Onsager's bound for 60 line charges in a round harmonic trap

60 classical line charges (or point vortices) move in a plane: 20 of kind A (charge q = 3, stiffness s = 1) and 40 of kind B (charge q = 1, stiffness s = 3). A pair at distance r has the energy −qq′ ln r, and the trap gives each particle qsρ²/2, where ρ is its distance from the centre. A charge 10 of the same sign is fixed at the centre. Enclose the lowest energy E₀.

Bounds are rounded outwards (lower ones down, upper ones up). Percentage gaps come from the printed bounds.

Onsager's idea is to smear each charge over a disc of radius a. By Newton's theorem that can only lower the repulsions, and it adds the self-energy q²(1/8 − ½ ln a). The result is a charged fluid, whose energy is convex in its density, so it can't lie below the fluid's equilibrium.

The fluid. A layer that encloses the charge y balances at ρ² = y/s, and adds (y/2)(1 − ln(y/s)) per unit charge, whose integral is y²(3/8 − ¼ ln(y/s)). Stiffer kinds lie inside, with empty gaps between them.
kind | y | ρ | energy
B | 10 to 50 | 1.826 to 4.082 | −828.28
A | 50 to 110 | 7.071 to 10.488 | −8173.94
The total is −9002.22.

Smearing also raises a particle's trap energy by (1/4)qsa². The two costs are least at a² = q/s, when the disc has the fluid's density, and then total q²(3/8 − ½ ln a). The table uses the unrounded a.
kind | a | cost each | cost in all
A | 1.7321 | 0.90312 | 18.06
B | 0.5774 | 0.64965 | 25.99
Subtracting 44.05 gives E₀ ≥ −9046.27.

The best of 300 numerical descents gives −9046.27 ≤ E₀ ≤ −9043.54. Its particles lie at these ρ:
kind | fluid | crystal | 2a | median distance to the nearest particle of any kind
A | 7.07–10.49 | 20 at 8.86 | 3.46 | 2.77
B | 1.83–4.08 | 17 at 2.29–2.63, 23 at 3.47–3.63 | 1.15 | 0.94

Overlapping discs account for 30.6% of the gap (uncertified, from unrounded values): 20 AA pairs within 3.46, the closest at 2.77 (26.8%) and 52 BB pairs within 1.15, the closest at 0.92 (3.8%). The rest is the smeared crystal's energy above the fluid's. Relative to Σq² = 220, the gap is 1.2%. Other shapes, each at its best size, do no better:
smearing | lower bound | gap
hollow rings | −9056.9 | 6.1%
Gaussian clouds | −9050.52 | 3.2%
discs of one radius, 1.106 | −9073.7 | 14%